Which orbitals give the best lower bound from a few operators: the π electrons of acrylic acid with its C1–H7 bond stretched to 1.30 Å

Acrylic acid (C₃H₄O₂, SMILES C=CC(=O)O, with its heavy atoms numbered from the left), with its C1–H7 bond stretched from 1.08 to 1.30 Å. Bond lengths in Å: C1–C2 1.32; C3–O4 1.20. We keep 6 electrons in 5 delocalized RHF/6-31G orbitals, named by their main parts, and freeze the other 32. Filled in the mean field: 1 = p(C3) + p(O4) + p(O5), 2 = p(C3) + p(O4) − p(O5), 3 = p(C1) + p(C2) − p(O4). Empty: 4 = p(C1) − p(C2) − p(C3) + p(O4), 5 = p(C1) − p(C2) + p(C3) − p(O4).

Let a_p and b_p remove an up and a down electron from orbital p, and E_pq = a_p†a_q + b_p†b_q. Then H = Σ h_pq E_pq + ½ Σ (pq|rs) (E_pq E_rs − δ_qr E_ps) is defined by these rounded integrals, with h_pq = h_qp and (pq|rs) = (qp|rs) = (rs|pq). Any others are set to zero. That can drop small repulsion integrals, apart from their mean field, which we add to h. With that and the rounding, this H is only a model of the active space. Energies are in millihartree.
h11 = −2233, h22 = −2066, h33 = −1683, h44 = −1596, h55 = −1525, h12 = 41, h13 = 50, h14 = 40, h15 = −34, h23 = 66, h24 = 63, h25 = −22, h34 = 144, h35 = 46, h45 = 226
(11|11) = 455, (11|22) = 433, (11|33) = 234, (11|44) = 308, (11|55) = 333, (22|22) = 451, (22|33) = 240, (22|44) = 303, (22|55) = 316, (33|33) = 402, (33|44) = 351, (33|55) = 358, (44|44) = 373, (44|55) = 376, (55|55) = 412
(12|12) = 174, (13|13) = 24, (14|14) = 48, (15|15) = 45, (23|23) = 45, (24|24) = 59, (25|25) = 44, (34|34) = 81, (35|35) = 74, (45|45) = 136
(11|12) = −70, (11|13) = −28, (11|14) = 5, (11|15) = 6, (11|23) = −32, (11|24) = −39, (11|25) = 29, (11|34) = −47, (11|35) = −8, (11|45) = −106, (22|12) = −32, (22|13) = −44, (22|14) = 37, (22|15) = −25, (22|23) = −56, (22|25) = −4, (22|34) = −55, (22|35) = 12, (22|45) = −102, (33|12) = 47, (33|13) = 28, (33|14) = −15, (33|15) = −3, (33|23) = 34, (33|24) = 11, (33|25) = −19, (33|34) = 15, (33|35) = −26, (33|45) = 77, (44|12) = 44, (44|13) = 3, (44|14) = −20, (44|15) = 22, (44|23) = 3, (44|24) = 8, (44|25) = −3, (44|34) = 12, (44|35) = 7, (44|45) = 2, (55|12) = 45, (55|13) = 6, (55|14) = −40, (55|15) = 29, (55|23) = 5, (55|24) = −11, (55|25) = −3, (55|34) = −26, (55|35) = −36, (55|45) = −17
(12|13) = −21, (12|14) = −18, (12|15) = 17, (12|23) = −37, (12|24) = 75, (12|25) = −62, (12|34) = −18, (12|35) = 18, (12|45) = −17, (13|14) = −15, (13|15) = 5, (13|23) = 32, (13|24) = −20, (13|25) = 13, (13|34) = 15, (13|35) = −21, (13|45) = 43, (14|15) = −40, (14|23) = −19, (14|24) = 24, (14|25) = −16, (14|34) = 4, (14|35) = 28, (14|45) = 6, (15|23) = 8, (15|24) = −17, (15|25) = 22, (15|34) = 14, (15|45) = −22, (23|24) = −31, (23|25) = 22, (23|34) = 25, (23|35) = −25, (23|45) = 58, (24|25) = −43, (24|34) = 2, (24|35) = 37, (25|34) = 25, (25|35) = −2, (25|45) = −2, (34|35) = 46, (34|45) = 53, (35|45) = −13

E₀ is the lowest energy of this finite-basis H for 6 electrons with total spin 0. ⟨H⟩ is linear in the moments γ_pq = ⟨E_pq⟩ and Γ(pq|rs) = ⟨E_pq E_rs⟩ − δ_qr γ_ps, the spin-free one- and two-electron reduced density matrices (RDMs). As H is real, we can take the state to be real, with γ_pq = γ_qp and Γ(pq|rs) = Γ(rs|pq) = Γ(qp|sr). Minimizing ⟨H⟩ over all values of the moments that meet a chosen set of necessary conditions is a semidefinite program, and gives a lower bound (the variational 2-RDM method, or bootstrap).

Our operators are the excitations E_pq, the triplet excitations M_pq = √6 b_p†a_q, the singlet pairs S_pq = b_q a_p + b_p a_q, the triplet pairs T_pq = √6 a_q a_p, the hole pairs S† and T†, and c_p = √2 a_p and c†. The square roots only clear fractions. Averaging a state over all directions of its spin leaves γ and Γ unchanged, so we always do so, for trial states too. Then γ and Γ determine the averages of our operators' products. Normal ordering gives
⟨E_pq†E_rs⟩ = δ_pr γ_qs + Γ(qp|rs)
⟨M_pq†M_rs⟩ = 3δ_pr γ_qs − Γ(qp|rs) − 2Γ(qs|rp)

The N-representability conditions that we impose are:
- Sum rules, two for the number of electrons and one for the total spin: Σ γ_pp = 6, Σ_r Γ(pq|rr) = 5γ_pq and Σ_r Γ(pr|rq) = −γ_pq.
- Box bounds: 0 ≤ γ_pp ≤ 2, 0 ≤ Γ(pp|qq) ≤ 4, and any other γ is within ±1 and Γ within ±2.
- ⟨A†A⟩ ≥ 0 for each single operator A above.
- The square O†O has ⟨O†O⟩ ≥ 0 for every real combination O of the operators in a chosen basis, so that their moment matrix ⟨A†B⟩ is positive semidefinite. It has a block for each type of operator, and the constant 1 counts as type E. Complete blocks give the P (S, T), Q (S†, T†) and G (E, M) conditions.

This H is small enough to diagonalize, so we do that first. To make a trial state, we take the main kets of the exact lowest state, and optimize and round their amplitudes. This trial state, which we don't normalize, gives an upper bound. In its kets, pq creates the singlet pair a_p†b_q† + a_q†b_p†, and pp creates a_p†b_p†.
ψ = 500|11 22 33⟩ − 72|11 22 44⟩ − 39|11 22 45⟩ − 39|11 22 55⟩ − 35|11 33 44⟩ + 23|11 33 45⟩ − 20|11 33 55⟩ − 20|22 33 44⟩ + 18|11 22 34⟩ + 17|11 23 45⟩ + 17|12 33 44⟩ − 17|22 33 55⟩ + 16|13 22 45⟩ + 16|22 33 45⟩ + 12|12 33 55⟩ + 11|11 44 55⟩ − 11|12 33 45⟩ − 8|11 24 33⟩ + 7|15 22 33⟩ + 7|22 44 55⟩ − 6|11 24 35⟩ + 6|11 25 33⟩ − 6|12 44 55⟩ − 6|14 22 33⟩ + 6|15 22 34⟩ − 4|11 34 55⟩ + 2|12 34 55⟩
Its energy is U ≈ −7566.723, and its correlation energy, counted from its first ket, is 53. The orbitals hold 1.98, 1.97, 1.91, 0.09 and 0.05 electrons. By the gap we mean U minus the lower bound, and by a gain or loss a rise or fall of the lower bound. We also solve with complete blocks beforehand, and use that bound and E₀ to judge our progress and decide when to stop.

We start with these operators in the basis:
Complete blocks: S, S†, T, T†
The bound is then −7588.93.

A complete block is the same condition in any orbitals, but a few operators are not, and nor are the box bounds. We add up to 14 operators in these orbitals, and then start again in localized orbitals that span the same space. To set that budget, we made a first run in each set of orbitals, not shown here. Each could go past 14 operators while its gap was still large, but had to stop once it had 26 or more. They added 14 and 14 respectively. We took the smallest number, but at least 14. At each step we look for single operators or small groups that would rule out the current minimizer, and shortlist them, mainly by cheap estimates that use ψ. We try each candidate by solving again, and keep the one that raises the bound most per operator. Those that we show or work through are picked afterwards: the winner, and a sample that favours large gains and violations. Choices are made before rounding, and ties or very near ties are broken arbitrarily. Gains, losses and computed bounds follow from the rounded gaps, so a very small gain or loss shows as zero. Moments, matrix entries, weights and other diagnostics are each rounded from unrounded values, so they can disagree in the last digits, or show as zero when small. Numbers are computed in floating point unless they are called proved. Proved bounds are rounded outwards, and the windows between them come from the printed numbers, as do percentages. By the minimizer we mean the optimal moments, taken near their analytic centre if they aren't unique.

The dual solution is a certificate: it writes ⟨H⟩ as the bound plus nonnegative terms, such as weighted squares. A term's slack is its value in ψ, so the slacks add up to the gap and show where the bound, or ψ, falls short. In a tight certificate, an operator's square can therefore have a large weight only if the operator nearly annihilates ψ. A certificate's split into squares isn't unique, so squares that we quote in different places can come from different splits. If a square averages to −v at the minimizer, forcing it up to zero should raise the bound by about kv²/2, where k is its stiffness. A new operator often gains more than that, since it allows other squares too. One extra solve gives the stiffness of every square: 1/k = gᵀ(∇²Φ)⁻¹g, where g is the gradient of that average with respect to the independent moments, and Φ = −μ Σ log det is the interior-point solver's barrier, summed over the blocks and scalar inequalities, at the central path's point with μ = gap/200.

Step 1. The gap is 22.21. We try 22 candidates, and show 7.
Terms with most slack, taking at most one from each block: the square of T13† + 0.92 T23† + 0.42 T25† + 0.28 T15† + … with weight 27 has 9; the square of S45 − 0.67 S44 − 0.55 S35 − 0.41 S55 + … with weight 65 has 1.8.
add | lowest eigenvector of the enlarged matrix | eigenvalue −v | eigenvector's square in ψ | k | kv²/2 | gain
E14, E24, E53 | 0.8 E24 + 0.6 E14 + 0.3 E53 | −0.15 | 0.14 | 530 | 6.0 | 6.69
E24, E53 | E24 + 0.3 E53 | −0.10 | 0.10 | 610 | 3.1 | 3.70
E35, E41, E42 | 0.9 E35 + 0.3 E42 + 0.2 E41 | −0.15 | 0.13 | 650 | 7.3 | 6.83
E45, E54 | 0.8 E45 − 0.7 E54 | −0.017 | 0.059 | 670 | 0.10 | 0.28
M15, M45 | 0.9 M45 + 0.3 M15 | −0.011 | 0.054 | 360 | 0.02 | 0.16
M25, M33 | M33 + 0.3 M25 | −0.015 | 0.029 | 260 | 0.03 | 0.37
M45, M54 | 0.8 M45 + 0.7 M54 | −0.088 | 0.015 | 72 | 0.28 | 0.88
We keep E35, E41 and E42.

Step 2. The gap is 15.38. We try 29 candidates, and show 12.
(a) The minimizer has Γ(14|35) = −0.278 (−0.08 in ψ; coefficient 56 in ⟨H⟩, counting every term with this moment), γ33 = 1.91, γ44 = 0.092, Γ(14|41) = −0.069, Γ(14|42) = 0.030, Γ(24|35) = −0.28, Γ(24|42) = −0.04 and Γ(35|53) = 0.01. For O = E14 + 0.3 E24 + 0.2 E53,
⟨O†O⟩ = [γ44 + Γ(14|41)] + 0.09[γ44 + Γ(24|42)] + 0.04[γ33 + Γ(35|53)] + 0.6Γ(14|42) + 0.4Γ(14|35) + 0.12Γ(24|35) = 0.023 + 0.005 + 0.077 + 0.018 − 0.111 − 0.034 = −0.022, against 0.054 in ψ.
Adding E14, E24 and E53 would give the enlarged matrix the lowest eigenvalue −0.14, whose eigenvector's square has stiffness 400, which suggests a gain of 3.9. They gain 5.75, and separately they gain 1.19, 1.26 and 2.10.
(b) The minimizer has Γ(24|35) = −0.28 (−0.11 in ψ; coefficient 74 in ⟨H⟩) and Γ(35|35) = −0.25 (−0.15 in ψ; coefficient 74 in ⟨H⟩). For A = E24, B = E35, C = E53 and D = E42,
⟨A†A⟩ = γ44 + Γ(24|42) = 0.05
⟨A†B⟩ = Γ(24|53) = −0.005, ⟨B†B⟩ = γ55 + Γ(35|53) = 0.08
⟨A†C⟩ = Γ(24|35) = −0.28, ⟨B†C⟩ = Γ(35|35) = −0.25, ⟨C†C⟩ = γ33 + Γ(35|53) = 1.91
⟨A†D⟩ = Γ(24|24) = −0.20, ⟨B†D⟩ = Γ(24|35) = −0.28, ⟨C†D⟩ = Γ(24|53) = 0.00, ⟨D†D⟩ = γ22 + Γ(24|42) = 1.91
So O = A + 0.9B + 0.3C + 0.2D has ⟨O†O⟩ = −0.13, against 0.094 in ψ.
Adding E24 and E53 would give eigenvalue −0.10 and stiffness 470, so we expect 2.4. They gain 4.13, and separately they gain 1.26 and 2.10.
Gains from other candidates: E14 and E53 → 4.67; E15 and E43 → 2.87; E22 → 0.18; E23 → 0.10; E24, E43 and E53 → 5.24; E25 → 0.57; E31 → 0.30; E45 → 0.44; E53 → 2.10; M45 and M54 → 0.52.
We keep E14 and E53. To see why E35 and E53 go together, note that E35|11 22 55⟩ = E53|11 22 33⟩. These kets have amplitudes −39 and 500 in ψ, so they cancel in E35 + 0.078 E53. Its square averages to 0.023 in ψ, against 0.034 for E35 alone. The new certificate has E53 in the square of E35 + 0.59 E14 + 0.17 E42 + 0.14 E53 + …, with weight 64, and its cross terms with E53 supply 18 of the coefficient 74 of Γ(35|35) in ⟨H⟩.

Step 3. The gap is 10.71. We try 27 candidates, and show 9.
(a) The minimizer has Γ(24|35) = −0.29 (−0.11 in ψ; coefficient 74 in ⟨H⟩). For A = E24, B = E34, C = E53 and D = E43,
⟨A†A⟩ = γ44 + Γ(24|42) = 0.046
⟨A†B⟩ = Γ(24|43) = −0.002, ⟨B†B⟩ = γ44 + Γ(34|43) = 0.050
⟨A†C⟩ = Γ(24|35) = −0.29, ⟨B†C⟩ = Γ(34|35) = −0.18, ⟨C†C⟩ = γ33 + Γ(35|53) = 1.93
⟨A†D⟩ = Γ(24|34) = −0.01, ⟨B†D⟩ = Γ(34|34) = −0.25, ⟨C†D⟩ = Γ(34|53) = 0.01, ⟨D†D⟩ = γ33 + Γ(34|43) = 1.88
So O = A + B + 0.2C + 0.1D has ⟨O†O⟩ = −0.052, against 0.028 in ψ.
Adding E24, E34 and E43 would give eigenvalue −0.076 and stiffness 730, so we expect 2.1. They gain 3.94, and separately they gain 1.08, 0.17 and 1.14.
(b) The minimizer has Γ(24|35) = −0.290 (−0.11 in ψ; coefficient 74 in ⟨H⟩), γ22 = 1.96, γ33 = 1.92, γ44 = 0.084, Γ(24|24) = −0.180, Γ(24|42) = −0.038, Γ(24|53) = 0.02 and Γ(35|53) = 0.01. For O = E24 + 0.15 E53 + 0.1 E42,
⟨O†O⟩ = [γ44 + Γ(24|42)] + 0.0225[γ33 + Γ(35|53)] + 0.01[γ22 + Γ(24|42)] + 0.3Γ(24|35) + 0.2Γ(24|24) + 0.03Γ(24|53) = 0.0460 + 0.0434 + 0.0192 − 0.0870 − 0.0360 + 0.0006 = −0.0138, against 0.027 in ψ.
Adding E24 would give eigenvalue −0.042 and stiffness 820, so we expect 0.72. It gains 1.08.
Gains from other candidates: the constant → 0.23; E11 → 0.29; E22 → 0.34; E32 → 0.10; E43 → 1.14; M15, M45 and M54 → 0.75; M45 and M54 → 0.52.
We keep E24, E34 and E43. Note that E34|11 22 44⟩ = E43|11 22 33⟩. These kets have amplitudes −72 and 500 in ψ, so they cancel in E34 + 0.14 E43. Its square averages to 0.019 in ψ, against 0.058 for E34 alone. The new certificate has E43 in the square of E34 + 0.9 E35 + 0.32 E14 + 0.21 E43 + …, with weight 57, and its cross terms with E43 supply 24 of the coefficient 81 of Γ(34|34) in ⟨H⟩.

Step 4. The gap is 6.77. We try 23 candidates, and show 9.
Slack in each block or other part of the certificate, leaving out any that rounds to zero: E 1.0, S 2.1, S† 1.4, T† 2.3.
(a) The minimizer has Γ(15|34) = 0.13 (−0.02 in ψ; coefficient 28 in ⟨H⟩) and Γ(15|51) = −0.056 (−0.042 in ψ; coefficient 45 in ⟨H⟩). For A = E15, B = E34 and C = E43,
⟨A†A⟩ = γ55 + Γ(15|51) = 0.009
⟨A†B⟩ = Γ(15|43) = −0.0091, ⟨B†B⟩ = γ44 + Γ(34|43) = 0.061
⟨A†C⟩ = Γ(15|34) = 0.126, ⟨B†C⟩ = Γ(34|34) = −0.302, ⟨C†C⟩ = γ33 + Γ(34|43) = 1.87
So O = A − 0.6B − 0.16C has ⟨O†O⟩ = −0.0086, against 0.023 in ψ.
Adding E15 would give eigenvalue −0.017 and stiffness 1300, so we expect 0.19. It gains 0.21.
(b) The minimizer has Γ(34|45) = −0.05 (−0.01 in ψ; coefficient 106 in ⟨H⟩) and Γ(34|34) = −0.302 (−0.271 in ψ; coefficient 81 in ⟨H⟩). For A = E34, B = E54, C = E43 and D = E53,
⟨A†A⟩ = γ44 + Γ(34|43) = 0.061
⟨A†B⟩ = Γ(34|45) = −0.046, ⟨B†B⟩ = γ44 + Γ(45|54) = 0.081
⟨A†C⟩ = Γ(34|34) = −0.302, ⟨B†C⟩ = Γ(34|54) = −0.010, ⟨C†C⟩ = γ33 + Γ(34|43) = 1.87
⟨A†D⟩ = Γ(34|35) = −0.14, ⟨B†D⟩ = γ34 + Γ(35|54) = 0.03, ⟨C†D⟩ = Γ(34|53) = 0.01, ⟨D†D⟩ = γ33 + Γ(35|53) = 1.91
So O = A + 0.5B + 0.2C + 0.06D has ⟨O†O⟩ = −0.021, against 0.039 in ψ.
Adding E54 would give eigenvalue −0.022 and stiffness 3000, so we expect 0.73. It gains 1.37.
Gains from other candidates: E13 → 0.13; E21 → 0.42; E25 → 0.17; E32 → 0.39; E33 → 0.19; E45 → 1.12; M11 and M21 → 0.07.
We keep E54. The new certificate has E54 in the square of E34 + 0.75 E35 + 0.34 E14 + 0.29 E54 + …, with weight 79, and its cross terms with E54 supply 46 of the coefficient 106 of Γ(34|45) in ⟨H⟩.

Step 5. The gap is 5.40. We try 22 candidates, and show 8.
Terms with most slack: the square of E34 + 0.68 E35 + 0.3 E14 + 0.28 E54 + … with weight 84 has 1.0; the square of S45 − 0.63 S55 − 0.37 S44 − 0.29 S15 + … with weight 85 has 0.9; the square of T14† + 0.8 T24† + 0.78 T34† + 0.61 T35† + … with weight 36 has 0.7.
add | eigenvector | −v | in ψ | k | kv²/2 | gain
E11 | 0.9 E34 − 0.4 E14 − 0.3 E24 − 0.05 E11 + … | −0.010 | 0.011 | 3700 | 0.19 | 0.37
E15 | 0.8 E15 + 0.4 E14 − 0.3 E35 + 0.2 E24 + … | −0.015 | 0.013 | 2100 | 0.24 | 0.24
E22 | 0.8 E34 − 0.4 E14 − 0.3 E24 − 0.05 E22 + … | −0.010 | 0.011 | 3900 | 0.20 | 0.36
E25 | 0.6 E25 + 0.6 E34 + 0.3 E14 + 0.2 E35 + … | −0.018 | 0.011 | 1900 | 0.31 | 0.46
E32 | 0.9 E35 − 0.3 E34 − 0.3 E32 − 0.1 E54 + … | −0.0079 | 0.017 | 1100 | 0.03 | 0.12
E52 | 0.7 E35 − 0.5 E14 − 0.4 E34 + 0.05 E52 + … | −0.0018 | 0.017 | 3700 | 0.01 | 0.02
M11, M21 | 0.9 M11 − 0.4 M21 | −0.0042 | 0.0017 | 7900 | 0.07 | 0.10
M32, M45, M54 | 0.9 M45 + 0.5 M54 − 0.1 M32 | −0.010 | 0.0091 | 260 | 0.01 | 0.02
We keep E25. Since E25 puts an electron into the nearly full orbital 2, it nearly annihilates ψ, and its square averages to only 0.012 there. The new certificate has E25 in the square of E14 + 0.75 E34 + 0.61 E25 + 0.25 E54 + …, with weight 29, and its cross terms with E25 supply 27 of the coefficient 50 of Γ(25|43) in ⟨H⟩.

In tables, O combines the new operators, and perhaps some already in the basis, so that its square has a negative average at the minimizer.

Steps 6 and 7, showing only what we keep:
step | gap | add | O | ⟨O†O⟩ | in ψ | gain
6 | 4.94 | E11 | E34 − 0.6 E14 + 0.3 E54 + 0.17 E43 − 0.05 E11 − 0.04 E42 | −0.0074 | 0.021 | 0.25
7 | 4.69 | E15, E23, E51 | E15 − 0.8 E34 − 0.4 E23 − 0.4 E54 − 0.2 E43 + 0.1 E51 | −0.026 | 0.052 | 0.64

With 14 operators added, the bound is −7570.77 and the gap is 4.05.

The sum-of-squares certificate for the conditions that we chose, rounded to rational numbers and verified in exact arithmetic, proves E₀ ≥ −7570.78. These are some of its main squares:
weight | operator | slack
147 | S45 + 0.21 S34 − 0.16 S55 − 0.15 S35 + … | 0.51
81 | E34 + 0.72 E35 + 0.32 E24 + 0.24 E54 + … | 0.55
51 | S55 + 0.6 S44 − 0.18 S34 + 0.17 S33 + … | 0.29
Since S45 takes an electron from the nearly empty orbital 5, it nearly annihilates ψ, and its square averages to only 0.057 there.

With the trial state, we have proved −7570.78 ≤ E₀ ≤ −7566.72, a window of 4.06, or 7.7% of ψ's correlation energy. Our earlier diagonalization gave E₀ ≈ −7567.06, so the lower bound is off by 3.72 and the upper by 0.34.

Now take localized orbitals. In terms of the first set of orbitals χ, they are:
1 = p(O5) ≈ 0.74χ1 − 0.67χ2
2 = π(C3–O4) ≈ 0.61χ1 + 0.69χ2 − 0.39χ3
3 = π(C1–C2) ≈ 0.28χ1 + 0.27χ2 + 0.92χ3
4 = π*(C1–C2) ≈ 0.75χ4 + 0.66χ5
5 = π*(C3–O4) ≈ −0.66χ4 + 0.75χ5
The integrals are rounded afresh, so E₀ may change a little:
h11 = −2198, h22 = −2094, h33 = −1689, h44 = −1342, h55 = −1780, h12 = −67, h13 = −51, h14 = −19, h15 = 2, h23 = −95, h24 = −27, h25 = −48, h34 = 138, h35 = −85, h45 = 64
(11|11) = 720, (11|22) = 265, (11|33) = 192, (11|44) = 184, (11|55) = 358, (22|22) = 601, (22|33) = 222, (22|44) = 212, (22|55) = 496, (33|33) = 441, (33|44) = 456, (33|55) = 263, (44|44) = 503, (44|55) = 248, (55|55) = 539
(12|12) = 7, (13|13) = 2, (14|14) = 2, (15|15) = 49, (23|23) = 6, (24|24) = 5, (25|25) = 140, (34|34) = 135, (35|35) = 20, (45|45) = 8
(11|12) = −4, (11|13) = 6, (11|14) = 24, (11|15) = −113, (11|23) = 17, (11|24) = 6, (11|25) = 53, (11|34) = −36, (11|35) = 28, (11|45) = −2, (22|12) = −15, (22|13) = 11, (22|15) = 53, (22|23) = 13, (22|24) = 32, (22|25) = −109, (22|34) = −23, (22|35) = 42, (22|45) = −11, (33|12) = 9, (33|13) = −7, (33|14) = −7, (33|15) = 19, (33|23) = −10, (33|24) = −14, (33|25) = 34, (33|34) = −19, (33|35) = −36, (33|45) = 19, (44|12) = 8, (44|13) = −10, (44|14) = −9, (44|15) = 17, (44|23) = −16, (44|24) = −20, (44|25) = 29, (44|34) = 13, (44|35) = −42, (44|45) = 16, (55|12) = 11, (55|13) = 15, (55|14) = 5, (55|15) = 43, (55|23) = 27, (55|24) = 20, (55|25) = 22, (55|34) = −46, (55|35) = 52
(12|15) = 7, (12|23) = 4, (12|24) = −2, (12|25) = 28, (12|34) = −3, (12|35) = 3, (12|45) = 3, (13|15) = 3, (13|23) = 3, (13|24) = 2, (13|25) = 4, (13|34) = −6, (13|35) = 5, (14|15) = −6, (14|25) = 3, (14|34) = −7, (14|35) = 2, (15|23) = 3, (15|24) = 3, (15|25) = −2, (15|34) = −2, (15|35) = 7, (23|24) = 2, (23|25) = 15, (23|34) = −12, (23|35) = 9, (24|25) = −12, (24|34) = −12, (24|35) = 4, (25|34) = −14, (25|35) = 9, (25|45) = 12, (34|45) = −26, (35|45) = −5

As before, we first diagonalize H, solve with complete blocks, and make a trial state:
ψ = 500|11 22 33⟩ − 101|11 22 44⟩ − 77|11 33 55⟩ + 19|11 25 33⟩ − 16|11 23 44⟩ − 16|22 33 55⟩ + 15|11 33 45⟩ + 15|11 44 55⟩ + 11|11 22 34⟩ − 10|11 22 35⟩ + 9|11 22 45⟩ − 9|11 24 35⟩ − 7|11 24 33⟩ − 6|12 33 55⟩ − 6|13 22 44⟩ − 5|11 22 55⟩ − 4|11 25 44⟩ − 4|11 33 44⟩ + 3|11 23 55⟩ − 3|11 34 55⟩ + 3|11 35 44⟩ + 3|12 33 45⟩ + 3|22 33 45⟩ + 3|22 44 55⟩
Its energy is U ≈ −7567.282, and its correlation energy, counted from its first ket, is 53. The orbitals hold 2.00, 1.94, 1.92, 0.09 and 0.06 electrons, each rounded separately.

With the same starting basis, the bound is −7588.88.

Step 1. The gap is 21.60. We try 22 candidates, and show 12.
(a) The minimizer has Γ(44|55) = 0.17 (0.01 in ψ) and Γ(45|54) = −0.09 (0.00 in ψ; coefficient 8 in ⟨H⟩). For A = M44, B = M45, C = M54 and D = M55,
⟨A†A⟩ = 3γ44 − 3Γ(44|44) = 0
⟨A†B⟩ = 3γ45 − 3Γ(44|45) = −0.029, ⟨B†B⟩ = 3γ55 − 2Γ(44|55) − Γ(45|54) = 0.04
⟨A†C⟩ = −3Γ(44|45) = −0.016, ⟨B†C⟩ = −3Γ(45|45) = −0.033, ⟨C†C⟩ = 3γ44 − 2Γ(44|55) − Γ(45|54) = 0.02
⟨A†D⟩ = −Γ(44|55) − 2Γ(45|54) = 0.012, ⟨B†D⟩ = −3Γ(45|55) = 0.024, ⟨C†D⟩ = 3γ45 − 3Γ(45|55) = 0.011, ⟨D†D⟩ = 3γ55 − 3Γ(55|55) = 0.02
So O = A + 0.8B + 0.8C − 0.7D has ⟨O†O⟩ = −0.12, against 0.26 in ψ.
Adding M44, M45, M54 and M55 would give eigenvalue −0.044 and stiffness 120, so we expect 0.12. They gain 0.29.
(b) The minimizer has Γ(44|55) = 0.17 (0.01 in ψ) and Γ(44|45) = 0.005 (−0.008 in ψ; coefficient 32 in ⟨H⟩). For A = M44, B = M45 and C = M54,
⟨A†A⟩ = 3γ44 − 3Γ(44|44) = 0
⟨A†B⟩ = 3γ45 − 3Γ(44|45) = −0.029, ⟨B†B⟩ = 3γ55 − 2Γ(44|55) − Γ(45|54) = 0.04
⟨A†C⟩ = −3Γ(44|45) = −0.016, ⟨B†C⟩ = −3Γ(45|45) = −0.033, ⟨C†C⟩ = 3γ44 − 2Γ(44|55) − Γ(45|54) = 0.02
So O = A + 0.7B + 0.7C has ⟨O†O⟩ = −0.066, against 0.18 in ψ.
Adding M44, M45 and M54 would give eigenvalue −0.033 and stiffness 160, so we expect 0.09. They gain 0.22.
Gains from other candidates: E22, E35 and E42 → 0.11; E24, E35, E42 and E53 → 0.20; E25, E34 and E43 → 9.49; E25, E34, E43 and E52 → 14.48; E34, E43 and E52 → 9.96; E34 and E52 → 2.76; E35 and E42 → 0.04; M15 and M44 → 0.19; M22, M23, M32 and M33 → 0.20; M44 and M45 → 0.20.
We keep E25, E34, E43 and E52. The new certificate has E52 in the square of E34 − 0.25 E25 + 0.22 E43 − 0.09 E52, with weight 108, and its cross terms with E52 supply −20 of the coefficient −28 of Γ(25|34) in ⟨H⟩.

Step 2. The gap is 7.12. We try 26 candidates, and show 8.
Slack by part: single operators 0.1, E 0.7, S 2.0, S† 1.3, T† 3.0.
Terms with most slack: the square of T23† + 0.95 T34† + 0.92 T24† − 0.64 T25† + … with weight 14 has 1.7; the square of S55 + 0.35 S35 + 0.18 S22 + 0.13 S15 + … with weight 95 has 1.1; the square of E34 − 0.25 E25 + 0.22 E43 − 0.09 E52 with weight 108 has 0.7.
The off-diagonal moments that lower the minimizer's energy most, relative to ψ, are γ35 = 0.000 (−0.034 in ψ; coefficient −170 in ⟨H⟩), Γ(25|25) = −0.33 (−0.30 in ψ; coefficient 140 in ⟨H⟩) and Γ(34|55) = 0.04 (0.00 in ψ; coefficient −92 in ⟨H⟩).
add | eigenvector | −v | in ψ | k | kv²/2 | gain
E12 | 0.8 E34 − 0.6 E12 + 0.2 E43 − 0.05 E52 + … | −0.0061 | 0.0055 | 6500 | 0.12 | 0.32
E15 | 0.7 E15 − 0.7 E34 − 0.2 E43 + 0.2 E25 + … | −0.036 | 0.0075 | 920 | 0.60 | 0.55
E23, E24, E53 | 0.9 E24 + 0.3 E25 − 0.3 E23 + 0.1 E53 + … | −0.044 | 0.031 | 530 | 0.51 | 1.17
E24, E53 | 0.9 E24 + 0.4 E25 + 0.2 E53 − 0.05 E43 + … | −0.034 | 0.031 | 380 | 0.22 | 0.42
E35, E42, E45 | 0.9 E35 + 0.3 E45 + 0.1 E42 − 0.1 E34 + … | −0.043 | 0.035 | 430 | 0.40 | 0.99
E35, E45 | 0.7 E35 + 0.5 E45 + 0.4 E25 + 0.2 E34 + … | −0.016 | 0.015 | 2800 | 0.36 | 0.58
E55 | 0.9 E34 − 0.3 E55 + 0.2 E43 − 0.2 E25 + … | −0.014 | 0.013 | 4000 | 0.39 | 0.77
M25, M55 | M55 − 0.2 M25 | −0.011 | 0.013 | 640 | 0.04 | 0.12
We keep E55, which counts the electrons in π*(C3–O4). The new certificate has E55 in the square of E34 + 0.21 E43 − 0.19 E25 − 0.12 E55 + …, with weight 126, and its cross terms with E55 supply −37 of the coefficient −92 of Γ(34|55) in ⟨H⟩.

Step 3. The gap is 6.35. We try 26 candidates, and show 9.
add | eigenvector | −v | in ψ | k | kv²/2 | gain
E11 | 0.9 E25 + 0.5 E34 + 0.1 E52 − 0.04 E11 + … | −0.0070 | 0.0065 | 5400 | 0.13 | 0.18
E14 | 0.7 E34 − 0.7 E14 + 0.3 E25 + 0.1 E43 + … | −0.0053 | 0.0062 | 6500 | 0.09 | 0.16
E15 | 0.7 E15 − 0.7 E34 − 0.2 E43 + 0.2 E25 + … | −0.038 | 0.0081 | 900 | 0.65 | 0.55
E24, E53 | 0.9 E24 + 0.2 E25 + 0.2 E53 + 0.07 E34 + … | −0.059 | 0.042 | 360 | 0.63 | 0.99
E33, E35 | 0.7 E25 + 0.5 E35 + 0.5 E34 + 0.1 E52 + … | −0.013 | 0.0024 | 4900 | 0.41 | 0.53
E35, E42 | E35 + 0.2 E42 − 0.1 E34 − 0.04 E25 + … | −0.060 | 0.045 | 300 | 0.54 | 0.89
E42 | 0.8 E34 + 0.6 E25 + 0.1 E43 − 0.05 E42 + … | −0.0042 | 0.0093 | 8700 | 0.08 | 0.21
E51 | E34 + 0.2 E43 + 0.1 E25 − 0.06 E51 + … | −0.0061 | 0.015 | 8000 | 0.15 | 0.42
M44, M55 | 0.8 M55 + 0.6 M44 | −0.025 | 0.012 | 380 | 0.12 | 0.18
We keep E15, which moves an electron from π*(C3–O4) to p(O5). The new certificate has E15 in the square of E15 + 0.92 E25 − 0.89 E34 − 0.25 E43 + …, with weight 11.

Step 4. The gap is 5.80. We try 26 candidates, and show 7.
(a) The minimizer has Γ(24|35) = −0.36 (−0.07 in ψ; coefficient 8 in ⟨H⟩), γ22 = 1.94, γ55 = 0.063, Γ(24|42) = −0.08 and Γ(35|53) = −0.058. For O = E35 + 0.2 E42,
⟨O†O⟩ = [γ55 + Γ(35|53)] + 0.04[γ22 + Γ(24|42)] + 0.4Γ(24|35) = 0.005 + 0.074 − 0.144 = −0.065, against 0.054 in ψ.
Adding E35 and E42 would give eigenvalue −0.064 and stiffness 310, so we expect 0.63. They gain 1.03, and separately they gain 0.26 and 0.23.
(b) The minimizer has Γ(25|43) = −0.039 (−0.007 in ψ; coefficient −28 in ⟨H⟩) and Γ(25|25) = −0.318 (−0.297 in ψ; coefficient 140 in ⟨H⟩). For A = E25, B = E34, C = E52 and D = E11,
⟨A†A⟩ = γ55 + Γ(25|52) = 0.0608
⟨A†B⟩ = Γ(25|43) = −0.0391, ⟨B†B⟩ = γ44 + Γ(34|43) = 0.085
⟨A†C⟩ = Γ(25|25) = −0.318, ⟨B†C⟩ = Γ(25|34) = 0.110, ⟨C†C⟩ = γ22 + Γ(25|52) = 1.93
⟨A†D⟩ = Γ(11|25) = 0.129, ⟨B†D⟩ = Γ(11|34) = 0.08, ⟨C†D⟩ = Γ(11|25) = 0.13, ⟨D†D⟩ = γ11 + Γ(11|11) = 3.99
So O = A + 0.3B + 0.15C − 0.04D has ⟨O†O⟩ = −0.0045, against 0.0082 in ψ.
Adding E11 would give eigenvalue −0.0058 and stiffness 6000, so we expect 0.10. It gains 0.16.
Gains from other candidates: E22 → 0.16; E24 and E53 → 0.98; E33 and E35 → 0.54; E35 → 0.26; M44 and M55 → 0.21.
We keep E35 and E42. The new certificate has E42 in the square of E34 − 0.8 E35 + 0.22 E43 − 0.13 E42 + …, with weight 25, and its cross terms with E42 supply 5.0 of the coefficient 8 of Γ(24|35) in ⟨H⟩.

Steps 5 to 10, showing only what we keep:
step | gap | add | O | ⟨O†O⟩ | in ψ | gain
5 | 4.77 | E44 | E25 + 0.4 E35 − 0.3 E44 + 0.2 E52 | −0.0080 | 0.021 | 0.34
6 | 4.43 | E33 | E25 + 0.3 E34 + 0.15 E52 − 0.05 E33 − 0.04 E42 | −0.0060 | 0.0054 | 0.25
7 | 4.18 | 1 | E35 − 0.5 E44 − 0.44 E33 + 0.1 E42 + 0.9 | −0.011 | 0.013 | 0.50
8 | 3.68 | E53 | E25 + 0.3 E35 + 0.17 E52 − 0.03 E33 − 0.03 E43 + 0.03 E53 | −0.00095 | 0.0034 | 0.30
9 | 3.38 | E51 | E15 + 0.04 E51 − 0.02 E43 | −0.0016 | 0.0013 | 0.25
10 | 3.13 | E32 | E35 − E44 − 0.94 E33 + 0.4 E32 + 0.1 E42 + 1.9 | −0.0057 | 0.020 | 0.21

With 14 operators added, the bound is −7570.204 and the gap is 2.922.

The sum-of-squares certificate for the conditions that we chose, rounded to rational numbers and verified in exact arithmetic, proves E₀ ≥ −7570.204. These are some of its main squares:
weight | operator | slack
166 | E25 + 0.18 E15 + 0.18 E35 + 0.16 E52 + … | 0.18
121 | E34 + 0.2 E43 + 0.18 E35 + 0.3 + … | 0.27
61 | S44 + 0.34 S34 + 0.19 S33 − 0.19 S35 + … | 0.14
Note that E25|11 33 55⟩ = E52|11 22 33⟩. These kets have amplitudes −77 and 500 in ψ, so they cancel in E25 + 0.15 E52. Its square averages to 0.0086 in ψ, against 0.054 for E25 alone.

With the trial state, we have proved −7570.204 ≤ E₀ ≤ −7567.281, a window of 2.923, or 5.5% of ψ's correlation energy. Our earlier diagonalization gave E₀ ≈ −7567.460, so the lower bound is off by 2.744 and the upper by 0.179.

Each set of orbitals has its own trial state, and complete blocks would leave them gaps of 1.602 and 1.285. So to compare them, we give how far each gap is above that:
operators added, at most | delocalized orbitals | localized orbitals
0 | 20.61 | 20.31
3 | 13.78 | 20.31
6 | 9.11 | 4.51
8 | 5.17 | 3.48
11 | 3.09 | 2.39
14 | 2.45 | 1.637